When does the well e^(−r) + e^(−6r) first bind in the s wave? Pointwise and averaged bounds

Take H = −∇² − g v(r) (ħ = 1, mass ½) in the continuum in three dimensions, with v(r) = e^(−r) + e^(−6r). Bound states with ℓ = 0 appear at g = g₁, g₂, …. Write the radial function at zero energy as f/r, and bound g₁ by iterating from f₀ = 1. Compare the start 1 − e^(−r), and the case of v multiplied by e^(−r).

Bounds are rounded outwards (lower ones down, upper ones up), and Temple's parameter ρ is rounded down. Errors and gaps come from the printed numbers.

Let h = Gf be the bounded solution of −h″ = v f with h(0) = 0. G has a positive kernel and eigenvalues 1/gⱼ, so g₁ lies between the extremes of f/Gf for any positive f (Collatz–Wielandt). Put fₙ₊₁ = Gfₙ.

v f₀ = e^(−r) + e^(−6r)
f₁ = 37/36 − e^(−r) − e^(−6r)/36
f₀/f₁ has its minimum 1/(37/36) = 36/37 ≈ 0.97297 at r = ∞, and diverges at r = 0. Indeed f₀ − (36/37)f₁ = z(36 + z⁵)/37 ≥ 0, with z = e^(−r).
v f₁ = 37e^(−r)/36 − e^(−2r) + 37e^(−6r)/36 − 37e^(−7r)/36 − e^(−12r)/36
f₂ = 66481/84672 − 37e^(−r)/36 + e^(−2r)/4 − 37e^(−6r)/1296 + 37e^(−7r)/1764 + e^(−12r)/5184
f₁/f₂ has its minimum (37/36)/(66481/84672) = 87024/66481 ≈ 1.3090 at r = ∞, and has its maximum, from the slopes, (7/6)/(1663/3024) = 3528/1663 ≈ 2.1215 at r = 0. Indeed f₁ − (87024/66481)f₂ = z(1 − z)(2479716 + 130068z + 130068z² + 130068z³ + 130068z⁴ + 198949z⁵ + 1813z⁶ + 1813z⁷ + 1813z⁸ + 1813z⁹ + 1813z¹⁰)/7179948 ≥ 0, with z = e^(−r). Then f₃ and f₄ are found in the same way, but not written out.

G is symmetric, so aᵢ₊ⱼ = ∫₀^∞ v fᵢ fⱼ dr depends only on i + j, and each aₖ/aₖ₊₁ is a Rayleigh quotient above g₁.
a₀ = 1 + 1/6 = 7/6 ≈ 1.166667
a₁ = 37/36 − 1/2 + 37/216 − 37/252 − 1/432 = 1663/3024 ≈ 0.5499339, a₀/a₁ = 3528/1663 ≈ 2.121467
a₂ = 780553/2122848 ≈ 0.3676914, a₁/a₂ = 1167426/780553 ≈ 1.495640
a₃ ≈ 0.2554552, a₂/a₃ ≈ 1.439358
a₄ ≈ 0.1785950, a₃/a₄ ≈ 1.430360

Temple's inequality needs a number ρ ≤ g₂. Here Tr G = ∫ r v dr = 37/36 ≈ 1.0278, so g₁ ≤ a₁/a₂ ≤ 1.496 gives g₂ ≥ 1/(37/36 − 1/1.496) ≥ 2.78. With ρ = 2.78, g₁ ≥ (ρaₖ₊₁ − aₖ)/(ρaₖ₊₂ − aₖ₊₁) if the numerator is positive, and k = 0 gives about 0.362149/0.472248. The row for fₙ gives the extremes of fₙ₋₁/fₙ, and then Temple's lower and Rayleigh's upper bound from the unrounded moments up to a₂ₙ, each pair with its relative gap.

iterate | least ratio | greatest | gap/g₁ | Temple | Rayleigh | gap/g₁
f₁ | 0.97 | none | open | 0.76 | 1.496 | 52%
f₂ | 1.30 | 2.13 | 58% | 1.4208 | 1.4304 | 0.67%
f₃ | 1.401 | 1.496 | 6.7% | 1.42807 | 1.428405 | 0.023%
f₄ | 1.4225 | 1.440 | 1.2% | 1.4283196 | 1.4283322 | 0.00088%

A validated node count gives 1.42832929 < g₁ < 1.42832930, and g₂ ≈ 7.290. Measured from the middle of that interval, the last step divided the least ratio's error by 4.7 and Rayleigh's by 26. Knowing g₂ ≥ 7.29 would raise Temple's bound at f₂ to 1.42816, and cut its error from 0.53% to 0.012%.

Starting instead from f₀ = 1 − e^(−r):
v f₀ = e^(−r) − e^(−2r) + e^(−6r) − e^(−7r)
f₁ = 334/441 − e^(−r) + e^(−2r)/4 − e^(−6r)/36 + e^(−7r)/49
f₀/f₁ has its minimum 1/(334/441) = 441/334 ≈ 1.3204 at r = ∞, and has its maximum, from the slopes, 1/(11/21) = 21/11 ≈ 1.9091 at r = 0. Indeed f₀ − (441/334)f₁ = z(1 − z)(428 − 13z − 13z² − 13z³ − 13z⁴ + 36z⁵)/1336 ≥ 0, with z = e^(−r).
v f₁ = 334e^(−r)/441 − e^(−2r) + e^(−3r)/4 + 334e^(−6r)/441 − 37e^(−7r)/36 + 53e^(−8r)/196 − e^(−12r)/36 + e^(−13r)/49
f₂ = 30872227/57238272 − 334e^(−r)/441 + e^(−2r)/4 − e^(−3r)/36 − 167e^(−6r)/7938 + 37e^(−7r)/1764 − 53e^(−8r)/12544 + e^(−12r)/5184 − e^(−13r)/8281
f₁/f₂ has its minimum (334/441)/(30872227/57238272) = 43350528/30872227 ≈ 1.4042 at r = ∞, and has its maximum, from the slopes, (11/21)/(27767/78624) = 41184/27767 ≈ 1.4832 at r = 0.
a₀ = 1 − 1 + 1/3 + 1/6 − 2/7 + 1/8 = 19/56 ≈ 0.3392857
a₁ = 455029/1926288 ≈ 0.2362206, a₀/a₁ = 653562/455029 ≈ 1.436308
a₂ ≈ 0.1652087, a₁/a₂ ≈ 1.429832
So a₁/a₂ gives g₁ ≤ 1.4299, an error of 0.11% instead of 4.7%, and f₁/f₂ lies between 1.404 and 1.484, a gap of 5.6% instead of 58%.

For v multiplied by e^(−r), from f₀ = 1:
v f₀ = e^(−2r) + e^(−7r)
f₁ = 53/196 − e^(−2r)/4 − e^(−7r)/49
f₀/f₁ has its minimum 1/(53/196) = 196/53 ≈ 3.6981 at r = ∞, and diverges at r = 0. Indeed f₀ − (196/53)f₁ = z²(49 + 4z⁵)/53 ≥ 0, with z = e^(−r).
v f₁ = 53e^(−2r)/196 − e^(−4r)/4 + 53e^(−7r)/196 − 53e^(−9r)/196 − e^(−14r)/49
f₂ = 672787/12446784 − 53e^(−2r)/784 + e^(−4r)/64 − 53e^(−7r)/9604 + 53e^(−9r)/15876 + e^(−14r)/9604
f₁/f₂ has its minimum (53/196)/(672787/12446784) = 3365712/672787 ≈ 5.0026 at r = ∞, and has its maximum, from the slopes, (9/14)/(3943/49392) = 31752/3943 ≈ 8.0528 at r = 0.
a₀ = 1/2 + 1/7 = 9/14 ≈ 0.6428571
a₁ = 53/392 − 1/16 + 53/1372 − 53/1764 − 1/686 = 3943/49392 ≈ 0.07983074, a₀/a₁ = 31752/3943 ≈ 8.052752
a₂ = 369449/26622288 ≈ 0.01387743, a₁/a₂ = 2125277/369449 ≈ 5.752559
a₃ ≈ 0.0025092099, a₂/a₃ ≈ 5.530598
a₄ ≈ 0.00045678133, a₃/a₄ ≈ 5.493241
Tr G = 53/196 ≈ 0.27041 and g₁ ≤ a₁/a₂ ≤ 5.753 allow ρ = 10.3. Temple's quotient at f₂ is about 0.0119674/0.00219564, so the moments give 5.450 ≤ g₁ ≤ 5.4933, while f₁/f₂ lies between 5.00 and 8.06. These gaps are 0.79% and 56% of the node count's g₁ ≈ 5.484.